A conformal image of the disc, of degree 6

The region is the image of |z| < 1 under f = z + z²/2 + z³/4 + 3z⁴/16 + z⁵/10 + z⁶/12. Bound the lowest eigenvalue λ of the continuum −∇² with a hard wall.

Bounds are rounded outwards (lower ones down, upper ones up). Gaps and percentages come from the printed bounds.

Here f′ = 1 + z + 3z²/4 + 3z³/4 + z⁴/2 + z⁵/2. As (1 − z)f′ = 1 − z²/4 − z⁴/4 − z⁶/2 has a positive real part, f is close-to-convex and so one-to-one (Kaplan). Pulled back to the disc, with z = r exp(iθ), the problem is −∇²ψ = λ|f′|²ψ. The area is π(1 + 1/2 + 3/16 + 9/64 + 1/20 + 1/24) ≤ 1.91980π, so with j = 2.4048255…, Faber–Krahn gives λ ≥ j²/1.91980 ≥ 3.012. The trial state 1 − r² gives λ ≤ 1/(1/6 + 1/24 + 3/320 + 3/640 + 1/840 + 1/1344) ≤ 4.458. The torsion function solves −∇²w₁ = |f′|² term by term:

source | term of w₁ | ∫source×w₁/π
1 | (1 − r²)/4 | 127/672
r² | (1 − r⁴)/16 | 0.066453
9r⁴/16 | (1 − r⁶)/64 | 0.019323
9r⁶/16 | 9(1 − r⁸)/1024 | 0.011862
r⁸/4 | (1 − r¹⁰)/400 | 0.003574
r¹⁰/4 | (1 − r¹²)/576 | 0.002586
2r × cos θ | (r − r³)/4 × cos θ | 0.068936
3r³/2 × cos θ | (r − r⁵)/16 × cos θ | 0.026795
9r⁵/8 × cos θ | 3(r − r⁷)/128 × cos θ | 0.012358
3r⁷/4 × cos θ | 3(r − r⁹)/320 × cos θ | 0.005592
r⁹/2 × cos θ | (r − r¹¹)/240 × cos θ | 0.002700
3r²/2 × cos 2θ | (r² − r⁴)/8 × cos 2θ | 17/1120
3r⁴/2 × cos 2θ | 3(r² − r⁶)/64 × cos 2θ | 0.009354
3r⁶/4 × cos 2θ | (r² − r⁸)/80 × cos 2θ | 0.003179
3r⁸/4 × cos 2θ | (r² − r¹⁰)/128 × cos 2θ | 0.002304
3r³/2 × cos 3θ | 3(r³ − r⁵)/32 × cos 3θ | 53/8960
r⁵ × cos 3θ | (r³ − r⁷)/40 × cos 3θ | 0.002667
3r⁷/4 × cos 3θ | (r³ − r⁹)/96 × cos 3θ | 0.001445
r⁴ × cos 4θ | (r⁴ − r⁶)/20 × cos 4θ | 1/700
r⁶ × cos 4θ | (r⁴ − r⁸)/48 × cos 4θ | 0.001029
r⁵ × cos 5θ | (r⁵ − r⁷)/24 × cos 5θ | 1/2016

The last column adds up to m₁ ≤ 0.45217. The disc with the same torsional rigidity πm₁ has a lower level (Kohler-Jobin), so λ ≥ j²/√(8m₁) ≥ 3.0406. Iterate −∇²wₙ₊₁ = |f′|²wₙ exactly, with mₙ = ∫|f′|²wₙ/π and m₀ = area/π. Then wₙ has the energy m₂ₙ₋₁/m₂ₙ, an upper bound, and the variance m₂ₙ₋₂/m₂ₙ − (m₂ₙ₋₁/m₂ₙ)². From below, Payne–Rayner's (∫ψ)² ≥ (4π/λ)∫ψ² gives λ²ⁿ⁺¹ ≥ 4/m₂ₙ, and Temple can use λ₂ ≥ 6.02, twice Faber–Krahn's bound (Krahn–Szegő).

n | m₂ₙ₋₁ | m₂ₙ | variance | Payne–Rayner | Temple | upper | Temple's gap/upper | time so far
1 | 0.4521647 | 0.1427634 | 3.416 | 3.0372 | 1.969 | 3.1673 | 38% | 3 ms
2 | 0.04651645 | 0.01523380 | 0.048 | 3.0468 | 3.037 | 3.054 | 0.56% | 20 ms
3 | 0.004993548 | 0.001637137 | 0.0016 | 3.0478 | 3.04963 | 3.050172 | 0.018% | 70 ms

The best mixtures of the first two, three and four iterates put λ in [3.0429, 3.0506], [3.050029, 3.050049] and [3.050047, 3.050048]. Against the last upper bound, Faber–Krahn is 1.2% too low, and Kohler-Jobin 0.31%.